The quadrupole moment Θ_xx of NF₂⁺ from density matrices under an energy cap

NF₂⁺ lies in the yz plane, with z pointing from N along the bisector of its two equal bonds. It has N–F = 1.24 Å and ∠FNF = 108°. Ĥ is the Coulomb Hamiltonian of 10 electrons (14 more are frozen) in 8 orbitals: 5a₁² 1b₁² 4b₂² 1a₂² 6a₁² of Hartree–Fock (RHF) in cc-pVDZ, and the 3 virtual combinations closest to the STO-3G space. Its rounded integrals define a finite-basis problem, not the continuum one. Energies are in mEh, with totals counted from E(RHF) = −252.739 Eh. The Fock levels are 5a₁ −1251 (70% on F), 1b₁ −1204 (75% on F), 4b₂ −1083 (100% on F), 1a₂ −1077 (100% on F), 6a₁ −987 (52% on N), 2b₁ −342 (75% on N), 7a₁ 86 (53% on N) and 5b₂ 89 (61% on N). Percentages are uncertified weights of orbitals on sets of like atoms and, below, of vectors in excitations i → a of the RHF determinant (only the largest are listed).

ψ is the lowest of 318 ¹A₁ states (in C₂v), and A is the quadrupole moment Θ_xx, ½Σq(3x² − r²) over all charges q, about the centre of nuclear charge (in ea₀²). Operators are projected on these states. Enclose ⟨A⟩ in ψ by semidefinite programs over the 319 elements of the one- and two-electron density matrices, given the electron number N, the spin S and an upper bound U on the energy. Bounds are rounded outwards. Widths are taken from the printed bounds; other table entries, intermediate steps and diagnostics use unrounded values.

The one-electron matrix of A has the rounded eigenvalues −0.408, 0.853, 1.269, 1.35, 1.36, 1.604, 2.098, 2.265, and the nuclei and frozen electrons add −15.666. Filling the unrounded ones from either end with 5 pairs gives A₋ = −6.82 ≤ A ≤ A₊ = 1.7. Shell by shell, RHF gives −15.666 (nuclei and frozen electrons) + 2×1.837 (5a₁) + 2×0.685 (1b₁) + 2×2.264 (4b₂) + 2×1.269 (1a₂) + 2×1.776 (6a₁) ≈ −0.005. Every state has ⟨O†O⟩ ≥ 0 for O ~ aa (D), a†a† (Q) and a†a (G), and ⟨O†O + OO†⟩ ≥ 0 for aaa (T1) and a†aa (T2). For O ~ a†a that keep its spin and spatial symmetry, the eigenstate ψ also obeys 5 Brillouin equations ⟨[Ĥ, O]⟩ = 0 (B) and, being the lowest, stability, ⟨[O†, [Ĥ, O]]⟩ ≥ 0 (St). So ⟨A⟩ lies between the extremes of A over all density matrices that pass these tests and have ⟨Ĥ⟩ ≤ U; no gap is needed. With U = −69.99, from full CI, verified dual solutions give these intervals, whose widths are in units of 0.308, the distance from RHF's −0.005 to the uncertified true −0.313:
conditions | largest block | seconds | energy ≥ | ⟨A⟩ | width
D and occupations ≤ 2 | 13 | 0.30 | −8831 | [−6.82, 1.70] | 28
DQ | 13 | 0.38 | −488 | [−4.26, 0.59] | 16
DQG | 18 | 0.76 | −79.9 | [−0.67, −0.03] | 2.1
DQG + B | 18 | 0.77 | −79.9 | [−0.54, −0.19] | 1.1
DQG + T1 + T2 | 132 | 23 | −70.72 | [−0.41, −0.23] | 0.58
DQG + T1 + T2 + B | 132 | 25 | −70.72 | [−0.361, −0.277] | 0.27

B removes 45% of the DQG width. It cannot raise the energy bound, since the relaxed set is closed under orbital rotations. T1 and T2 take the distance from that bound to U from 9.91 to 0.73, for which a square-root law predicts a width of 0.64×√(0.73/9.91) ≈ 0.17; it is 0.18. Keeping occupations between 0 and 2, DQG + B gives [−0.58, −0.18] without D, [−1.11, −0.14] without Q and [−4.19, 0.07] without G.

On states of this N and S, with the squares O†O sorted by O's spin, the DQG certificates read, with rounded multipliers, A + 0.67 ⪰ 0.0161(U − Ĥ) + squares, whose mean in ψ includes 59% from singlet G, 14% from singlet Q and 14% from triplet G; and −0.03 − A ⪰ 0.0162(U − Ĥ) + squares, whose mean in ψ includes 48% from singlet G, 18% from singlet Q and 15% from triplet G. DQG's extreme one-electron density matrices (uncertified) differ most in:
element | of A | at the minimum | in ψ | at the maximum
1b₁–2b₁ | 0.859 | −0.282 | −0.133 | 0.021
2b₁ | 0.268 | 0.180 | 0.086 | 0.059
6a₁–7a₁ | 0.068 | 0.183 | 0.119 | 0.073
1b₁ | 0.685 | 1.913 | 1.960 | 1.974
The minimum has |⟨[Ĥ, O]⟩| = 200 for the rotation of 1b₁ into 2b₁, and a violated doublet T2 condition, led by a†(7a₁) a(5b₂) a(6a₁). The maximum has |⟨[Ĥ, O]⟩| = 200 for the rotation of 1b₁ into 2b₁, and a violated doublet T2 condition, led by a†(7a₁) a(5b₂) a(6a₁).

Looser caps give these intervals, beside the extremes over genuine states under the same cap:
cap U | all ¹A₁ states (uncertified) | DQG | DQG + B | DQG + B + St
none | – | [−6.82, 1.70] | [−6.58, 1.45] | [−5.30, 1.43]
0 (RHF) | [−1.16, 0.52] | [−1.29, 0.55] | [−1.07, 0.05] | [−1.07, 0.03]
−64.2 (CISD) | [−0.55, −0.07] | [−0.76, 0.06] | [−0.59, −0.16] | [−0.59, −0.16]
−69.99 (full CI) | [−0.323, −0.304] | [−0.67, −0.03] | [−0.54, −0.19] | [−0.54, −0.19]

Under the RHF cap, DQG + B gives a narrower interval than perfect knowledge of which density matrices belong to states would. With no cap, B and St leave 79% of DQG's interval, and B alone 94%. The RHF value, −0.0047, is first excluded by DQG, and DQG + T1 + T2 + B proves that correlation in this space lowers ⟨A⟩ by 0.272 to 0.357 ea₀². ⟨A⟩ is negative, as DQG is the first to prove.